Raising a lower bound with T1 and T2 operators, a few at a time: one C–H σ bond and one C–S σ bond of methanethiol with its C–H5 bond stretched to 2.15 Å

Methanethiol (CH₄S, SMILES CS), with its C–H5 bond stretched from 1.09 to 2.15 Å. Bond lengths in Å: C–S 1.82. We keep 4 electrons in 4 atom-centred combinations of RHF/6-31G* orbitals, and freeze the other 22. They are 1 = sp(C→H5), 2 = s(H5), 3 = sp(C→S), 4 = sp(S→C).

Let a_p and b_p remove an up and a down electron from orbital p, and E_pq = a_p†a_q + b_p†b_q. Then H = Σ h_pq E_pq + ½ Σ (pq|rs) (E_pq E_rs − δ_qr E_ps) is defined by these rounded integrals, with h_pq = h_qp and (pq|rs) = (qp|rs) = (rs|pq). Any others are set to zero. That can drop small repulsion integrals, apart from their mean field, which we add to h. With that and the rounding, this H is only a model of the active space. Energies are in millihartree.
h11 = −1535, h22 = −1178, h33 = −1728, h44 = −1388, h12 = −67, h13 = −85, h14 = −1, h23 = 2, h24 = −1, h34 = −366
(11|11) = 612, (11|22) = 290, (11|33) = 557, (11|44) = 307, (22|22) = 625, (22|33) = 237, (22|44) = 180, (33|33) = 755, (33|44) = 413, (44|44) = 587
(12|12) = 7, (13|13) = 49, (14|14) = 3, (34|34) = 17
(11|12) = −13, (11|13) = 19, (11|14) = 11, (22|12) = −6, (22|13) = 14, (22|14) = 7, (22|23) = −2, (22|24) = 4, (22|34) = 4, (33|12) = −23, (33|13) = 9, (33|14) = 2, (33|24) = −3, (33|34) = 27, (44|12) = −9, (44|13) = 2, (44|14) = −12, (44|23) = 2, (44|24) = −8, (44|34) = 33
(12|13) = 2, (13|23) = −4, (13|24) = 2, (14|34) = −2

E₀ is the lowest energy of this finite-basis H for N↑ = 2 up and N↓ = 2 down electrons. Write u_p = a_p†a_p and d_p = b_p†b_p for the occupations. ⟨H⟩ is linear in the moments, the expectation values of normal-ordered products, which make up the reduced density matrices (RDMs). As H is real, we can take the state to be real, so that a product and its adjoint have the same moment. We also average every state over exchanging up and down, so that ⟨d1⟩ = ⟨u1⟩ and so on. Minimizing ⟨H⟩ over all values of the moments that meet a chosen set of necessary conditions is a semidefinite program, and gives a lower bound (the variational 2-RDM method, or bootstrap).

The N-representability conditions that we impose are:
- Sum rules: ⟨(N↑ − 2)X⟩ = ⟨(N↓ − 2)X⟩ = 0, where X is 1, a_p†a_q or b_p†b_q.
- The square O†O has ⟨O†O⟩ ≥ 0 for every real combination O of the operators in a chosen basis, so that their moment matrix ⟨A†B⟩ is positive semidefinite. It has a block for each way of changing N↑ and N↓, up to exchanging them: a†a (with b†b and 1), a†b, aa, ba, a†a†, a†b†, a and a†. Complete blocks give the P (pair), Q (hole pair) and G (particle–hole) conditions.

For a cubic operator O, the three-body terms cancel in the anticommutator {O†, O} = O†O + OO†, which we take as its square. So ⟨{O†, O}⟩ ≥ 0 is one more condition on the same moments (Erdahl). Cubic operators in the basis get blocks of their own, with entries ⟨{A†, B}⟩. The blocks are a†aa (with b†ba) and b†aa, which if complete give the T2 condition, and aaa and baa, which give T1. As in the T2′ condition, block a†aa can also take linear operators L′ and L″, through ⟨(O + L′)†(O + L′) + (O + L″)(O + L″)†⟩ ≥ 0.

This H is small enough to diagonalize, so we do that first. To make a trial state, we take the main kets of the exact lowest state, and optimize and round their amplitudes. This trial state, which we don't normalize, gives an upper bound. In its kets, pq creates the singlet pair a_p†b_q† + a_q†b_p†, and pp creates a_p†b_p†.
ψ = 500|12 34⟩ + 406|12 44⟩ + 400|12 33⟩ + 266|22 34⟩ + 260|22 33⟩ + 224|11 34⟩ + 210|11 44⟩ + 184|22 44⟩ + 165|11 33⟩ − 61|24 33⟩ + 49|23 44⟩ − 30|11 24⟩ + 24|13 24⟩ − 19|11 23⟩ + 18|14 22⟩ − 18|14 33⟩ + 14|13 44⟩ + 13|13 22⟩ − 10|11 22⟩
Its energy is U ≈ −4508.409, and its correlation energy, counted from the determinant of its most occupied natural orbitals, is 70. The orbitals hold 0.96, 1.04, 1.01 and 1.00 electrons, each rounded separately. By the gap we mean U minus the lower bound, and by a gain or loss a rise or fall of the lower bound. We also use E₀ to judge our progress and decide when to stop.

We start with every linear and quadratic operator in the basis. The bound is then −4509.926.

At each step we look for single operators or small groups that would rule out the current minimizer, and shortlist them, mainly by cheap estimates that use ψ. We try each candidate by solving again, and keep the one that raises the bound most per operator. Those that we show or work through are picked afterwards: the winner, and a sample that favours large gains and violations. Choices are made before rounding, and ties or very near ties are broken arbitrarily. Gains, losses and computed bounds follow from the rounded gaps, so a very small gain or loss shows as zero. Moments, matrix entries, weights and other diagnostics are each rounded from unrounded values, so they can disagree in the last digits, or show as zero when small. Numbers are computed in floating point unless they are called proved. Proved bounds are rounded outwards, and the windows between them come from the printed numbers, as do percentages. By the minimizer we mean the optimal moments, taken near their analytic centre if they aren't unique.

The dual solution is a certificate: it writes ⟨H⟩ as the bound plus nonnegative terms, such as weighted squares. A term's slack is its value in ψ, so the slacks add up to the gap and show where the bound, or ψ, falls short. In a tight certificate, an operator's square can therefore have a large weight only if the operator nearly annihilates ψ. A certificate's split into squares isn't unique, so squares that we quote in different places can come from different splits. If a square averages to −v at the minimizer, forcing it up to zero should raise the bound by about kv²/2, where k is its stiffness. A new operator often gains more than that, since it allows other squares too. One extra solve gives the stiffness of every square: 1/k = gᵀ(∇²Φ)⁻¹g, where g is the gradient of that average with respect to the independent moments, and Φ = −μ Σ log det is the interior-point solver's barrier, summed over the blocks and scalar inequalities, at the central path's point with μ = gap/200.

Step 1. The gap is 1.517. We try 22 candidates, and show 9.
Terms with most slack, taking at most one from each block: the square of u2 + d2 + 0.65 u4 − 1.89 + … with weight 191 has 0.30; the square of a3†b3 + 0.53 a4†b3 − 0.46 a3†b4 + 0.18 a4†b4 + … with weight 312 has 0.24; the square of b3a1 + b1a3 + 0.96 b1a1 − 0.86 b4a1 + … with weight 10 has 0.09.
(a) The minimizer has ⟨a1†b3†b1a3⟩ = −0.018 (−0.011 in ψ; coefficient 98 in ⟨H⟩, counting every term with this moment). For A = b1†a2a1, B = b3†a3a2 and C = b4†a4a2,
⟨{A†, A}⟩ = ⟨u1⟩ + ⟨u1u2⟩ − ⟨u1d1⟩ − ⟨u1d2⟩ = 0.0002
⟨{A†, B}⟩ = ⟨a1†b3†b1a3⟩ = −0.0185, ⟨{B†, B}⟩ = ⟨u3⟩ + ⟨u2u3⟩ − ⟨u2d3⟩ − ⟨u3d3⟩ = 0.2773
⟨{A†, C}⟩ = ⟨a1†b4†b1a4⟩ = 0.0186, ⟨{B†, C}⟩ = −⟨a3†b4†b3a4⟩ = −0.2957, ⟨{C†, C}⟩ = ⟨u4⟩ + ⟨u2u4⟩ − ⟨u2d4⟩ − ⟨u4d4⟩ = 0.314
So O = A + 0.55B + 0.46C has ⟨{O†, O}⟩ = −0.0023, against 0.0017 in ψ.
Adding b1†a2a1, b3†a3a2 and b4†a4a2 would give the enlarged matrix the lowest eigenvalue −0.0014, whose eigenvector's square has stiffness 150000, which suggests a gain of 0.15. They gain 0.181, though none of them helps alone.
(b) The minimizer has ⟨a1†b3†b1a3⟩ = −0.018 (−0.011 in ψ; coefficient 98 in ⟨H⟩) and ⟨a1†b3†b2a4⟩ = −0.0075 (−0.0047 in ψ; coefficient 0 in ⟨H⟩). For A = b1†a2a1, B = b3†a4a1, C = b4†a3a1 and D = b3†a3a2,
⟨{A†, A}⟩ = ⟨u1⟩ + ⟨u1u2⟩ − ⟨u1d1⟩ − ⟨u1d2⟩ = 0.0002
⟨{A†, B}⟩ = −⟨a1†b4†b2a3⟩ = −0.0078, ⟨{B†, B}⟩ = ⟨u3⟩ + ⟨u1u4⟩ − ⟨u1d3⟩ − ⟨u3d4⟩ = 0.2178
⟨{A†, C}⟩ = −⟨a1†b3†b2a4⟩ = 0.0075, ⟨{B†, C}⟩ = −⟨a3†b3†b4a4⟩ = −0.1986, ⟨{C†, C}⟩ = ⟨u4⟩ + ⟨u1u3⟩ − ⟨u1d4⟩ − ⟨u3d4⟩ = 0.187
⟨{A†, D}⟩ = ⟨a1†b3†b1a3⟩ = −0.0185, ⟨{B†, D}⟩ = ⟨a1†a4†a3a2⟩ = 0.211, ⟨{C†, D}⟩ = −⟨a1†b3†b4a2⟩ = −0.176, ⟨{D†, D}⟩ = ⟨u3⟩ + ⟨u2u3⟩ − ⟨u2d3⟩ − ⟨u3d3⟩ = 0.277
So O = A − 0.5B − 0.33C + 0.2D has ⟨{O†, O}⟩ = −0.0030, against 0.00075 in ψ.
Adding b1†a2a1, b3†a4a1, b3†a3a2 and b4†a3a1 would give eigenvalue −0.0024 and stiffness 180000, so we expect 0.52. They gain 0.435.
Gains from other candidates: b1†a2a1 and b3†a3a2 → 0.159; b1†a4a1, b2†a4a1 and b2†a3a2 → 0.136; b4a3a1 and b3a4a1 → 0.083; b4a3a1 and b1a4a3 → 0.146; b2a4a1, b1a3a2 and b2a3a2 → 0.136; b3a4a1, b3a3a2, b4a4a2 and b1a4a3 → 0.435; b3a4a1, b3a3a2 and b1a4a3 → 0.265.
We keep b1†a2a1, b3†a4a1, b3†a3a2 and b4†a3a1.

Step 2. The gap is 1.082. We try 25 candidates, and show 8.
The minimizer has ⟨a1†b3†b2a4⟩ = −0.0038 (−0.0047 in ψ; coefficient 0 in ⟨H⟩) and ⟨a1†b2†b1a3⟩ = 0.0164 (0.0138 in ψ; coefficient 8 in ⟨H⟩). For A = b1†a2a1, B = b3†a4a1, C = b4†a3a1 and D = b2†a3a2,
⟨{A†, A}⟩ = ⟨u1⟩ + ⟨u1u2⟩ − ⟨u1d1⟩ − ⟨u1d2⟩ = 0.00070
⟨{A†, B}⟩ = −⟨a1†b4†b2a3⟩ = −0.00455, ⟨{B†, B}⟩ = ⟨u3⟩ + ⟨u1u4⟩ − ⟨u1d3⟩ − ⟨u3d4⟩ = 0.2208
⟨{A†, C}⟩ = −⟨a1†b3†b2a4⟩ = 0.00378, ⟨{B†, C}⟩ = −⟨a3†b3†b4a4⟩ = −0.1992, ⟨{C†, C}⟩ = ⟨u4⟩ + ⟨u1u3⟩ − ⟨u1d4⟩ − ⟨u3d4⟩ = 0.1871
⟨{A†, D}⟩ = ⟨a1†b2†b1a3⟩ = 0.0164, ⟨{B†, D}⟩ = 0, ⟨{C†, D}⟩ = −⟨a1†b2†b4a2⟩ = 0.033, ⟨{D†, D}⟩ = ⟨u2⟩ + ⟨u2u3⟩ − ⟨u2d2⟩ − ⟨u2d3⟩ = 0.38
So O = A + 0.3B + 0.3C − 0.07D has ⟨{O†, O}⟩ = −0.00073, against 0.00014 in ψ.
Adding b2†a3a2 would give eigenvalue −0.00063 and stiffness 730000, so we expect 0.14. It gains 0.162.
Other candidates:
add | lowest eigenvector of the enlarged matrix | eigenvalue −v | eigenvector's square in ψ | k | kv²/2 | gain
b1†a3a1 | 0.9 b1†a2a1 + 0.3 b4†a3a1 + 0.3 b3†a4a1 + 0.06 b1†a3a1 | −0.00066 | 0.00013 | 800000 | 0.17 | 0.175
b1†a4a3, b2†a3a2 | 0.7 b1†a2a1 − 0.5 b1†a4a3 + 0.3 b4†a3a1 + 0.3 b3†a4a1 + … | −0.0011 | 0.00014 | 280000 | 0.17 | 0.209
b2†a3a2, b4†a4a2 | 0.7 b1†a2a1 + 0.5 b3†a3a2 + 0.4 b4†a4a2 + 0.2 b4†a3a1 + … | −0.0011 | 0.00006 | 100000 | 0.061 | 0.328
b3†a4a2 | 0.9 b1†a2a1 − 0.4 b3†a4a1 − 0.3 b4†a3a1 − 0.023 b3†a4a2 + … | −0.000086 | 0.00013 | 6200000 | 0.023 | 0.025
b4†a3a2 | 0.9 b1†a2a1 − 0.3 b3†a4a1 − 0.3 b4†a3a1 + 0.016 b4†a3a2 + … | −0.000052 | 0.00012 | 9500000 | 0.013 | 0.016
b4†a4a2 | 0.7 b3†a3a2 + 0.5 b4†a4a2 + 0.4 b1†a2a1 − 0.3 b3†a4a1 + … | −0.00056 | 0.00016 | 110000 | 0.017 | 0.033
b2a2a1, b1a3a2 | b2a2a1 + 0.04 b1a3a2 | −0.000093 | 0.000070 | 4200000 | 0.018 | 0.022
We keep b1†a3a1, which takes two electrons from sp(C→H5) and sp(C→S) and puts one into sp(C→H5). To see why b1†a2a1 and b1†a3a1 go together, note that (b1†a2a1)†|14 33⟩ = (b1†a3a1)†|12 34⟩. These kets have amplitudes −18 and 500 in ψ, so they cancel in the adjoint of b1†a2a1 + 0.036 b1†a3a1. Its square averages to 0.00060 in ψ, against 0.0011 for b1†a2a1 alone. The new certificate has b1†a3a1 in the square of b1†a2a1 + 0.11 b4†a3a1 + 0.07 b3†a4a1 + 0.05 b1†a3a1 + …, with weight 447.

Step 3. The gap is 0.907. We try 24 candidates, and show 9.
Slack in each block or other part of the certificate, leaving out any that rounds to zero: a†a 0.55, a†b 0.06, ba 0.07, a†a† 0.01, a†b† 0.19, b†aa 0.03.
Terms with most slack: the square of u2 + d2 + 0.66 u4 − 1.99 + … with weight 284 has 0.26; the square of a3†b3† + 0.66 a3†b4† + 0.66 a4†b3† + 0.61 a4†b4† + … with weight 78 has 0.10.
(a) The minimizer has ⟨u2d3⟩ = 0.2759 (0.2729 in ψ). For A = b3†a3a2, B = b4†a4a2, C = b1†a2a1 and D = b1†a3a1,
⟨{A†, A}⟩ = ⟨u3⟩ + ⟨u2u3⟩ − ⟨u2d3⟩ − ⟨u3d3⟩ = 0.2802
⟨{A†, B}⟩ = −⟨a3†b4†b3a4⟩ = −0.29388, ⟨{B†, B}⟩ = ⟨u4⟩ + ⟨u2u4⟩ − ⟨u2d4⟩ − ⟨u4d4⟩ = 0.3079
⟨{A†, C}⟩ = ⟨a1†b3†b1a3⟩ = −0.01114, ⟨{B†, C}⟩ = ⟨a1†b4†b1a4⟩ = 0.01158, ⟨{C†, C}⟩ = ⟨u1⟩ + ⟨u1u2⟩ − ⟨u1d1⟩ − ⟨u1d2⟩ = 0.0012
⟨{A†, D}⟩ = −⟨a1†b2†b1a3⟩ = −0.0153, ⟨{B†, D}⟩ = 0, ⟨{C†, D}⟩ = ⟨u1a2†a3⟩ − ⟨d1a2†a3⟩ = −0.015, ⟨{D†, D}⟩ = ⟨u1⟩ + ⟨u1u3⟩ − ⟨u1d1⟩ − ⟨u1d3⟩ = 0.41
So O = A + 0.9B + 0.8C + 0.07D has ⟨{O†, O}⟩ = −0.0016, against 0.00066 in ψ.
Adding b4†a4a2 would give eigenvalue −0.0010 and stiffness 66000, so we expect 0.033. It gains 0.158.
(b) The minimizer has ⟨u1d3⟩ = 0.2264 (0.2287 in ψ). For A = b3a4a1, B = b4a3a1 and C = b2a4a1,
⟨{A†, A}⟩ = 1 − ⟨u1⟩ − ⟨u3⟩ − ⟨u4⟩ + ⟨u1u4⟩ + ⟨u1d3⟩ + ⟨u3d4⟩ = 0.2802
⟨{A†, B}⟩ = ⟨a3†b4†b3a4⟩ = 0.29388, ⟨{B†, B}⟩ = 1 − ⟨u1⟩ − ⟨u3⟩ − ⟨u4⟩ + ⟨u1u3⟩ + ⟨u1d4⟩ + ⟨u3d4⟩ = 0.3079
⟨{A†, C}⟩ = −⟨a2†a3⟩ + ⟨d1a2†a3⟩ + ⟨d4a2†a3⟩ = −0.005, ⟨{B†, C}⟩ = ⟨a2†b4†b3a4⟩ = −0.020, ⟨{C†, C}⟩ = 1 − ⟨u1⟩ − ⟨u2⟩ − ⟨u4⟩ + ⟨u1u4⟩ + ⟨u1d2⟩ + ⟨u2d4⟩ = 0.38
So O = A − 0.96B − 0.04C has ⟨{O†, O}⟩ = −0.00082, against 0.00016 in ψ.
Adding b4a3a1, b2a4a1 and b3a4a1 would give eigenvalue −0.00042 and stiffness 980000, so we expect 0.086. They gain 0.098, though none of them helps alone.
Gains from other candidates: b1†a4a1 → 0.021; b1†a3a2 → 0.027; b1†a4a3 → 0.045; b2†a3a1 → 0.016; b2†a3a2 → 0.007; b2†a4a3 → 0.001; b3†a4a2 → 0.024.
We keep b4†a4a2, which takes two electrons from s(H5) and sp(S→C) and puts one into sp(S→C). Note that b3†a3a2|12 34⟩ = −b4†a4a2|12 34⟩ and b3†a3a2|13 24⟩ = b4†a4a2|12 34⟩. In ψ, |12 34⟩ and |13 24⟩ have amplitudes 500 and 24, so they cancel in b3†a3a2 + 0.95 b4†a4a2. Its square averages to 0.0006 in ψ, against 0.28 for b3†a3a2 alone. The new certificate has b4†a4a2 in the square of b3†a3a2 + 0.93 b4†a4a2 − 0.04 b3†a4a1 + 0.01 b1†a2a1 + …, with weight 248, and its cross terms with b4†a4a2 supply 4.8 of the coefficient 6 of ⟨a1†b4†b1a4⟩ in ⟨H⟩.

Step 4. The gap is 0.749. We try 24 candidates, and show 8.
(a) The minimizer has ⟨a1†b2†b4a3⟩ = 0.008 (0.002 in ψ; coefficient 8 in ⟨H⟩). For A = b2a2a1, B = b1a3a2 and C = b4a3a2,
⟨{A†, A}⟩ = 1 − ⟨u1⟩ − 2⟨u2⟩ + ⟨u1u2⟩ + ⟨u1d2⟩ + ⟨u2d2⟩ = 0.00056
⟨{A†, B}⟩ = −⟨a1†b2†b1a3⟩ = −0.0149, ⟨{B†, B}⟩ = 1 − ⟨u1⟩ − ⟨u2⟩ − ⟨u3⟩ + ⟨u1d2⟩ + ⟨u1d3⟩ + ⟨u2u3⟩ = 0.38
⟨{A†, C}⟩ = −⟨a1†b2†b4a3⟩ = −0.0081, ⟨{B†, C}⟩ = −⟨a1†a4⟩ + ⟨d2a1†a4⟩ + ⟨d3a1†a4⟩ = −0.01, ⟨{C†, C}⟩ = 1 − ⟨u2⟩ − ⟨u3⟩ − ⟨u4⟩ + ⟨u2u3⟩ + ⟨u2d4⟩ + ⟨u3d4⟩ = 0.28
So O = A + 0.04B + 0.03C has ⟨{O†, O}⟩ = −0.00028, against 0.00017 in ψ.
Adding b2a2a1, b1a3a2 and b4a3a2 would give eigenvalue −0.00029 and stiffness 810000, so we expect 0.034. They gain 0.048, though none of them helps alone.
(b) The minimizer has ⟨a1†a4†a3a2⟩ = 0.211 (0.208 in ψ; coefficient −8 in ⟨H⟩). For A = b2a3a2, B = b2a4a1, C = b1a3a1 and D = b1a3a2,
⟨{A†, A}⟩ = 1 − 2⟨u2⟩ − ⟨u3⟩ + ⟨u2u3⟩ + ⟨u2d2⟩ + ⟨u2d3⟩ = 0.11709
⟨{A†, B}⟩ = ⟨a1†a4†a3a2⟩ = 0.2112, ⟨{B†, B}⟩ = 1 − ⟨u1⟩ − ⟨u2⟩ − ⟨u4⟩ + ⟨u1u4⟩ + ⟨u1d2⟩ + ⟨u2d4⟩ = 0.3840
⟨{A†, C}⟩ = ⟨a1†b1†b2a2⟩ = 0.0988, ⟨{B†, C}⟩ = ⟨a1†b3†b4a2⟩ = 0.1762, ⟨{C†, C}⟩ = 1 − 2⟨u1⟩ − ⟨u3⟩ + ⟨u1u3⟩ + ⟨u1d1⟩ + ⟨u1d3⟩ = 0.0882
⟨{A†, D}⟩ = −⟨a1†a2⟩ + ⟨d2a1†a2⟩ + ⟨d3a1†a2⟩ = 0.0205, ⟨{B†, D}⟩ = 0, ⟨{C†, D}⟩ = −⟨a1†a2⟩ + ⟨d1a1†a2⟩ + ⟨u3a1†a2⟩ = −0.014, ⟨{D†, D}⟩ = 1 − ⟨u1⟩ − ⟨u2⟩ − ⟨u3⟩ + ⟨u1d2⟩ + ⟨u1d3⟩ + ⟨u2u3⟩ = 0.38
So O = A − 0.4B − 0.36C − 0.07D has ⟨{O†, O}⟩ = −0.0011, against 0.00059 in ψ.
Adding b1a3a1, b2a4a1, b1a3a2 and b2a3a2 would give eigenvalue −0.00089 and stiffness 100000, so we expect 0.040. They gain 0.149.
Gains from other candidates: b1†a4a3 → 0.019; b2†a4a1 → 0.015; b2†a3a2 → 0.007; b3†a2a1 → 0.005; b4†a4a3 → 0.006; b2a2a1, b1a4a1, b1a3a2 and b4a3a2 → 0.079.
We keep b1a3a1, b2a4a1, b1a3a2 and b2a3a2. Note that b2a3a2|22 33⟩ = b2a4a1|12 34⟩. These kets have amplitudes 260 and 500 in ψ, so they cancel in b2a3a2 − 0.52 b2a4a1. Its square averages to 0.0025 in ψ, against 0.11 for b2a3a2 alone. The new certificate has b2a4a1 in the square of b2a3a2 − 0.46 b1a3a1 − 0.33 b2a4a1 − 0.07 b1a3a2, with weight 284.

Step 5. The gap is 0.600. We try 42 candidates, and show 7.
Slack by part: a†a 0.28, a†b 0.04, aa 0.01, ba 0.06, a†a† 0.01, a†b† 0.10, b†aa 0.01, baa 0.09.
Terms with most slack: the square of u4 + d4 + 0.46 u2 − 1.47 + … with weight 334 has 0.13; the square of b2a3a2 − 0.46 b1a3a1 − 0.33 b2a4a1 − 0.07 b1a3a2 with weight 284 has 0.09; the square of a3†b3† + 0.78 a4†b4† + 0.72 a3†b4† + 0.72 a4†b3† + … with weight 86 has 0.05.
add | eigenvector | −v | in ψ | k | kv²/2 | gain
b3†a2a1, b4†a2a1 | 0.7 b4†a2a1 − 0.4 b1†a2a1 − 0.3 b3†a3a2 − 0.3 b3†a2a1 + … | −0.00038 | 0.000068 | 440000 | 0.032 | 0.049
b4a3a1 | 0.8 b2a3a2 − 0.5 b1a3a1 − 0.2 b2a4a1 + 0.03 b4a3a1 + … | −0.00017 | 0.00012 | 5300000 | 0.077 | 0.057
b1a4a1, b4a4a1, b2a4a2 | 0.6 b1a4a1 − 0.6 b2a3a2 − 0.4 b2a4a2 + 0.3 b1a3a1 + … | −0.00047 | 0.000087 | 1100000 | 0.12 | 0.142
b3a4a1 | 0.8 b2a3a2 − 0.5 b1a3a1 − 0.2 b2a4a1 + 0.03 b3a4a1 + … | −0.00017 | 0.00013 | 5400000 | 0.078 | 0.056
b4a4a2 | 0.9 b2a3a2 − 0.4 b1a3a1 − 0.3 b2a4a1 + 0.012 b4a4a2 + … | −0.000022 | 0.00023 | 14000000 | 0.003 | 0.007
b1a4a3 | 0.8 b2a3a2 − 0.5 b1a4a3 − 0.4 b1a3a1 − 0.2 b2a4a1 + … | −0.00019 | 0.000060 | 130000 | 0.002 | 0.007
b2a4a3 | 0.8 b2a3a2 − 0.4 b1a3a1 − 0.3 b2a4a1 + 0.2 b2a4a3 + … | −0.000034 | 0.00024 | 540000 | <0.001 | 0.001
We keep b4a3a1, which takes three electrons from sp(C→H5), sp(C→S) and sp(S→C).

Step 6. The gap is 0.543. We try 41 candidates, and show 6.
add | eigenvector | −v | in ψ | k | kv²/2 | gain
b1†a4a3, b2†a3a2, b2†a4a3 | 0.7 b1†a4a3 + 0.4 b2†a4a3 + 0.4 b2†a3a2 + 0.3 b1†a3a1 + … | −0.00088 | 0.00010 | 98000 | 0.038 | 0.063
b1†a4a3, b2†a4a3, b4†a4a3 | 0.6 b1†a4a3 + 0.5 b2†a4a3 + 0.5 b4†a4a3 − 0.2 b4†a3a1 + … | −0.00080 | 0.00010 | 150000 | 0.048 | 0.076
b1a2a1 | 0.9 b1a2a1 + 0.3 b1a3a1 − 0.3 b2a3a2 + 0.1 b2a4a1 + … | −0.00047 | 0.00015 | 110000 | 0.012 | 0.044
b3a3a1, b2a4a2, b3a4a3 | b3a4a3 − 0.2 b2a4a2 − 0.2 b2a3a2 − 0.1 b3a3a1 + … | −0.00051 | 0.00023 | 440000 | 0.057 | 0.099
b1a4a2 | 0.8 b2a3a2 − 0.5 b1a3a1 − 0.3 b1a4a2 + 0.09 b2a4a1 + … | −0.00014 | 0.000069 | 1600000 | 0.016 | 0.028
b4a4a2 | 0.9 b2a3a2 − 0.4 b1a3a1 − 0.3 b2a4a1 − 0.03 b4a4a2 + … | −0.000053 | 0.000070 | 9400000 | 0.013 | 0.016
We keep b1a2a1, which takes three electrons from sp(C→H5) and s(H5).

Step 7. The gap is 0.499. We try 41 candidates, and show 6.
add | eigenvector | −v | in ψ | k | kv²/2 | gain
b2†a4a1 | 0.7 b1†a2a1 + 0.4 b3†a3a2 + 0.3 b4†a4a2 + 0.3 b2†a4a1 + … | −0.00029 | 0.00015 | 270000 | 0.011 | 0.026
b2†a3a2 | 0.8 b1†a2a1 − 0.4 b2†a3a2 − 0.4 b1†a3a1 + 0.08 b4†a3a1 + … | −0.00013 | 0.00011 | 130000 | 0.001 | 0.003
b2a2a1 | 0.7 b2a2a1 + 0.7 b1a2a1 + 0.1 b1a3a1 − 0.07 b2a3a2 + … | −0.00033 | 0.00010 | 430000 | 0.023 | 0.023
b3a4a1 | 0.6 b2a3a2 + 0.5 b3a4a1 − 0.5 b4a3a1 − 0.3 b1a3a1 + … | −0.00057 | 0.00017 | 210000 | 0.034 | 0.037
b3a4a1, b4a4a2, b1a4a3 | 0.6 b2a3a2 + 0.5 b1a4a3 + 0.4 b3a4a1 − 0.3 b1a3a1 + … | −0.0011 | 0.00004 | 84000 | 0.051 | 0.097
b4a4a2 | 0.8 b1a2a1 − 0.5 b2a3a2 + 0.3 b1a3a1 + 0.04 b4a4a2 + … | −0.00011 | 0.000051 | 7100000 | 0.043 | 0.028
We keep b3a4a1, which takes three electrons from sp(C→H5), sp(C→S) and sp(S→C).

Step 8. The gap is 0.462. We try 39 candidates, and show 6.
add | eigenvector | −v | in ψ | k | kv²/2 | gain
b1†a4a3, b2†a4a3 | 0.7 b1†a4a3 + 0.6 b2†a4a3 − 0.2 b4†a3a1 − 0.2 b3†a4a1 + … | −0.00061 | 0.00020 | 190000 | 0.035 | 0.058
b2a2a1 | 0.7 b2a2a1 + 0.7 b1a2a1 + 0.2 b2a3a2 − 0.03 b4a3a1 + … | −0.00045 | 0.00010 | 350000 | 0.035 | 0.031
b1a4a2 | 0.7 b2a3a2 − 0.4 b1a3a1 + 0.3 b3a4a1 − 0.3 b1a4a2 + … | −0.00023 | 0.000031 | 760000 | 0.020 | 0.046
b4a4a2 | 0.6 b1a2a1 − 0.5 b2a3a2 − 0.4 b3a4a1 + 0.05 b4a4a2 + … | −0.00022 | 0.000057 | 3500000 | 0.085 | 0.058
b1a4a3 | 0.6 b1a2a1 + 0.5 b1a4a3 − 0.3 b3a4a1 + 0.3 b4a3a1 + … | −0.000031 | 0.000039 | 410000 | <0.001 | 0.000
b4a4a3 | 0.7 b4a4a3 − 0.6 b2a3a2 + 0.4 b1a3a1 − 0.2 b3a4a1 + … | −0.00048 | 0.00015 | 110000 | 0.013 | 0.018
We keep b4a4a2, which takes three electrons from s(H5) and sp(S→C).

Step 9. The gap is 0.404. We try 38 candidates, and show 9.
(a) The minimizer has ⟨d3a1†a2⟩ = 0.2025 (0.2016 in ψ; coefficient −92 in ⟨H⟩). For A = b2†a4a3, B = b1†a4a3 and C = b1†a3a1,
⟨{A†, A}⟩ = ⟨u2⟩ − ⟨u2d3⟩ − ⟨u2d4⟩ + ⟨u3u4⟩ = 0.00046
⟨{A†, B}⟩ = ⟨a1†a2⟩ − ⟨d3a1†a2⟩ − ⟨d4a1†a2⟩ = −0.00100, ⟨{B†, B}⟩ = ⟨u1⟩ − ⟨u1d3⟩ − ⟨u1d4⟩ + ⟨u3u4⟩ = 0.0038
⟨{A†, C}⟩ = ⟨a1†b2†b1a4⟩ = 0.0007, ⟨{B†, C}⟩ = ⟨d1a1†a4⟩ − ⟨u3a1†a4⟩ = 0.0349, ⟨{C†, C}⟩ = ⟨u1⟩ + ⟨u1u3⟩ − ⟨u1d1⟩ − ⟨u1d3⟩ = 0.41
So O = A + 0.8B − 0.07C has ⟨{O†, O}⟩ = −0.00071, against 0.00026 in ψ.
Adding b1†a4a3 and b2†a4a3 would give eigenvalue −0.00060 and stiffness 220000, so we expect 0.040. They gain 0.040, and separately they gain 0.003 and 0.001.
(b) The minimizer has ⟨d1a1†a2⟩ = 0.1813 (0.1821 in ψ; coefficient −52 in ⟨H⟩) and ⟨u1u2⟩ = 0.0008 (0.0012 in ψ). For A = b2a2a1, B = b1a2a1 and C = b2a3a2,
⟨{A†, A}⟩ = 1 − ⟨u1⟩ − 2⟨u2⟩ + ⟨u1u2⟩ + ⟨u1d2⟩ + ⟨u2d2⟩ = 0.00046
⟨{A†, B}⟩ = −⟨a1†a2⟩ + ⟨d1a1†a2⟩ + ⟨d2a1†a2⟩ = −0.00100, ⟨{B†, B}⟩ = 1 − 2⟨u1⟩ − ⟨u2⟩ + ⟨u1u2⟩ + ⟨u1d1⟩ + ⟨u1d2⟩ = 0.0038
⟨{A†, C}⟩ = ⟨a1†a3⟩ − ⟨u2a1†a3⟩ − ⟨d2a1†a3⟩ = −0.0012, ⟨{B†, C}⟩ = −⟨a1†b1†b3a2⟩ = −0.0182, ⟨{C†, C}⟩ = 1 − 2⟨u2⟩ − ⟨u3⟩ + ⟨u2u3⟩ + ⟨u2d2⟩ + ⟨u2d3⟩ = 0.115
So O = A + 0.8B + 0.1C has ⟨{O†, O}⟩ = −0.00071, against 0.00026 in ψ.
Adding b2a2a1 would give eigenvalue −0.00062 and stiffness 320000, so we expect 0.062. It gains 0.049.
Gains from other candidates: b2†a3a2 → 0.004; b3†a2a1 and b4†a2a1 → 0.046; b3a3a2 → 0.006; b1a4a2 → 0.017; b1a4a3 → 0.002; b3a4a3 → 0.009; b4a4a3 → 0.012.
We keep b2a2a1, which takes three electrons from sp(C→H5) and s(H5). The new certificate has b2a2a1 in the square of b2a2a1 − 0.44 b3a4a1 + 0.4 b4a3a1 + 0.24 b1a2a1 + …, with weight 201, and its cross terms with b2a2a1 supply −95 of the coefficient −268 of ⟨a1†a2⟩ in ⟨H⟩.

Step 10. The gap is 0.355. We try 39 candidates, and show 9.
Slack by part: a†a 0.192, a†b 0.023, ba 0.027, a†b† 0.040, b†aa 0.007, baa 0.066.
Terms with most slack: the square of u4 + d4 + 0.63 a3†a4 − 1.03 + … with weight 188 has 0.11; the square of b1a2a1 + 0.85 b2a3a2 − 0.3 b1a3a1 + 0.28 b2a2a1 + … with weight 264 has 0.05.
add | eigenvector | −v | in ψ | k | kv²/2 | gain
b1†a4a1, b1†a4a2, b2†a4a1 | 0.7 b2†a4a1 + 0.5 b1†a2a1 + 0.4 b1†a4a2 + 0.2 b1†a3a1 + … | −0.00021 | 0.000042 | 280000 | 0.006 | 0.026
b3†a3a1, b4†a4a1 | 0.9 b1†a2a1 + 0.2 b3†a3a2 + 0.2 b4†a3a1 + 0.2 b3†a4a1 + … | −0.000075 | 0.000051 | 430000 | 0.001 | 0.005
b4†a2a1 | 0.7 b1†a2a1 − 0.5 b4†a2a1 + 0.4 b3†a3a2 + 0.3 b4†a4a2 + … | −0.00012 | 0.000079 | 400000 | 0.003 | 0.007
b4†a4a3 | 0.6 b3†a3a2 + 0.6 b4†a4a2 − 0.4 b4†a4a3 + 0.2 b4†a3a1 + … | −0.00011 | 0.00010 | 390000 | 0.002 | 0.006
b3a2a1 | 0.7 b2a2a1 − 0.5 b2a3a2 − 0.4 b3a2a1 + 0.2 b1a3a1 + … | −0.00032 | 0.00018 | 240000 | 0.012 | 0.032
b4a2a1 | 0.6 b4a2a1 + 0.6 b2a2a1 + 0.4 b1a2a1 − 0.3 b3a4a1 + … | −0.00036 | 0.00010 | 200000 | 0.013 | 0.018
b3a3a2 | 0.7 b1a2a1 − 0.4 b2a2a1 − 0.3 b3a3a2 + 0.3 b4a4a2 + … | −0.00010 | 0.000045 | 190000 | 0.001 | 0.002
b4a3a2 | 0.9 b2a2a1 + 0.2 b2a3a2 − 0.1 b1a3a1 + 0.018 b4a3a2 + … | −0.000077 | 0.000048 | 5300000 | 0.016 | 0.015
b1a4a2 | 0.5 b2a3a2 − 0.4 b1a4a2 − 0.4 b1a2a1 + 0.4 b2a2a1 + … | −0.00027 | 0.000033 | 250000 | 0.009 | 0.023
We keep b3a2a1, which takes three electrons from sp(C→H5), s(H5) and sp(C→S).

In tables, O combines the new operators, and perhaps some already in the basis, so that its square has a negative average at the minimizer.

Steps 11 to 19, showing only what we keep:
step | gap | add | O | ⟨{O†, O}⟩ | in ψ | gain
11 | 0.323 | b1a4a2 | b1a2a1 + 0.5 b1a3a1 − 0.47 b2a3a2 + 0.45 b1a4a2 − 0.34 b2a4a1 − 0.07 b4a3a1 | −0.00030 | 0.00018 | 0.028
12 | 0.295 | b3a3a1, b1a4a1, b2a4a2 | b1a2a1 + b1a4a1 − 0.6 b2a4a2 − 0.3 b1a3a2 + 0.15 b1a4a2 − 0.1 b3a3a1 | −0.0010 | 0.00051 | 0.063
13 | 0.232 | b3a3a2 | b1a2a1 + 0.44 b4a4a2 − 0.43 b3a3a2 + 0.3 b1a3a1 | −0.00030 | 0.00026 | 0.035
14 | 0.197 | b4a4a1 | b2a2a1 + 0.7 b3a2a1 − 0.5 b3a3a1 + 0.5 b4a4a1 + 0.07 b2a4a2 | −0.00051 | 0.00012 | 0.024
15 | 0.173 | b4a2a1 | (no short one found with round coefficients and a sizeable violation) | – | – | 0.014
16 | 0.159 | b1a4a3 | b1a2a1 + b1a4a3 + 0.2 b4a2a1 + 0.1 b1a3a1 − 0.06 b1a4a1 + 0.03 b4a3a1 | −0.00039 | 0.000063 | 0.023
17 | 0.136 | b4a3a2, b2a4a3 | (no short one found with round coefficients and a sizeable violation) | – | – | 0.008
18 | 0.128 | b4a4a3 | (no short one found with round coefficients and a sizeable violation) | – | – | 0.006
19 | 0.122 | b3a4a3 | (no short one found with round coefficients and a sizeable violation) | – | – | 0.004

With 28 operators added, the bound is −4508.527 and the gap is 0.118. We stop here, after trying two more steps and undoing them, because they gain little per operator. The first one's best candidate, b3a4a2, would gain only 0.001. Adding many operators at once and pruning them gives no better small group.

To judge what completing one block would gain, we can add up kv²/2 over the negative eigenvectors that it would have at the last minimizer:
block | lowest eigenvalue | Σ kv²/2 | gain
a†aa | −0.0010 | 0.10 | 0.099
b†aa | −0.000013 | <0.001 | 0.002
aaa | 0 | 0 | 0.000
baa | −0.000013 | <0.001 | 0.002
Completing every cubic block would leave a gap of 0.019.

To see which of the first 18 choices still matter, we take each out of the final basis in turn:
operators | gain when added | loss if removed now
b1†a2a1, b3†a4a1, b3†a3a2, b4†a3a1 | 0.435 | 0.000
b1†a3a1 | 0.175 | 0.000
b4†a4a2 | 0.158 | 0.000
b1a3a1, b2a4a1, b1a3a2, b2a3a2 | 0.149 | 0.107
b4a3a1 | 0.057 | 0.007
b1a2a1 | 0.044 | 0.002
b3a4a1 | 0.037 | 0.009
b4a4a2 | 0.058 | 0.010
b2a2a1 | 0.049 | 0.002
b3a2a1 | 0.032 | 0.005
b1a4a2 | 0.028 | 0.021
b3a3a1, b1a4a1, b2a4a2 | 0.063 | 0.025
b3a3a2 | 0.035 | 0.024
b4a4a1 | 0.024 | 0.004
b4a2a1 | 0.014 | 0.001
b1a4a3 | 0.023 | 0.005
b4a3a2, b2a4a3 | 0.008 | 0.010
b4a4a3 | 0.006 | 0.004

A cheaper search takes the candidate with the highest score per operator at each step, without trying the others. Let −v be the lowest eigenvalue that the candidate's block would have at the minimizer, and s the average in ψ of that eigenvector's square. From the same start, each score picks up to 13 operators, and stops sooner if it finds no candidate that fits. These are its picks, and the gap after each:
By the violation v: b1†a4a1, b2†a4a1 and b2†a3a2 → 1.381; b1†a4a2 → 1.133; b1†a2a1 → 1.053; b3†a3a2 → 0.735; b1†a3a1 → 0.680; b4†a4a2 → 0.582; b1†a4a3 → 0.497; b4†a2a1 → 0.468; b2†a4a3 → 0.409; b4†a4a3 → 0.341; b2†a2a1 → 0.323.
By the relative violation v/(v + s): b1†a4a1 and b2†a4a3 → 1.489; b3†a4a1 → 1.372; b3†a3a1 → 1.353; b3†a4a3 → 0.994; b2†a3a1 → 0.890; b2†a4a2 → 0.874; b1†a2a1 → 0.841; b2†a2a1 → 0.713; b4†a4a1 → 0.701; b1†a3a2 → 0.617; b4†a3a1 → 0.598; b4†a4a2 → 0.566.
By their product v²/(v + s): b2†a4a1, b2†a3a2, b4†a3a1 and b4†a4a3 → 1.260; b1†a2a1, b3†a3a2 and b4†a4a2 → 0.749; b3†a4a1 → 0.733; b1†a4a3 → 0.681; b2†a4a3 → 0.625; b1†a4a2 → 0.576; b1†a3a2 → 0.393; b2†a2a1 → 0.349.
By the estimate kv²/2, capped at gap × v/(v + s): b1†a2a1 and b3†a3a2 → 1.358; b1†a3a1 → 0.987; b4†a4a3 → 0.932; b1†a4a1, b2†a4a3 and b4†a4a1 → 0.718; b1†a4a2 and b2†a4a1 → 0.621; b2†a3a2 → 0.503; b3†a4a2 → 0.453; b4†a3a1 → 0.399; b3†a4a1 → 0.252.
The search above left 0.462 after 13 operators.

The sum-of-squares certificate for the conditions that we chose, rounded to rational numbers and verified in exact arithmetic, proves E₀ ≥ −4508.527. These are some of its main squares:
weight | operator | slack
258 | b3a4a1 − 0.89 b4a3a1 + 0.44 b2a2a1 + 0.29 b2a4a3 + … | 0.002
243 | b3a2a1 + 0.57 b2a2a1 + 0.54 b2a4a2 − 0.49 b1a4a1 + … | 0.004
200 | b4a4a3 − 0.47 b3a3a2 + 0.46 b4a4a2 − 0.31 b3a4a3 + … | 0.007
141 | b1a4a3 − 0.76 b3a3a2 + 0.65 b4a4a2 − 0.55 b2a3a2 + … | 0.004
91 | b2a2a1 − 0.82 b1a2a1 − 0.72 b4a2a1 − 0.32 b1a4a1 + … | 0.003
70 | b3a4a3 + 0.71 b2a3a2 − 0.67 b3a3a1 + 0.63 b2a4a3 + … | 0.002
Note that b4a4a2|12 44⟩ = b3a3a2|12 33⟩. These kets have amplitudes 406 and 400 in ψ, so they cancel in b4a4a2 − b3a3a2. Its square averages to 0.0075 in ψ, against 0.19 for b4a4a2 alone.

With the trial state, we have proved −4508.527 ≤ E₀ ≤ −4508.408, a window of 0.119, or 0.17% of ψ's correlation energy. Our earlier diagonalization gave E₀ ≈ −4508.427, so the lower bound is off by 0.100 and the upper by 0.019.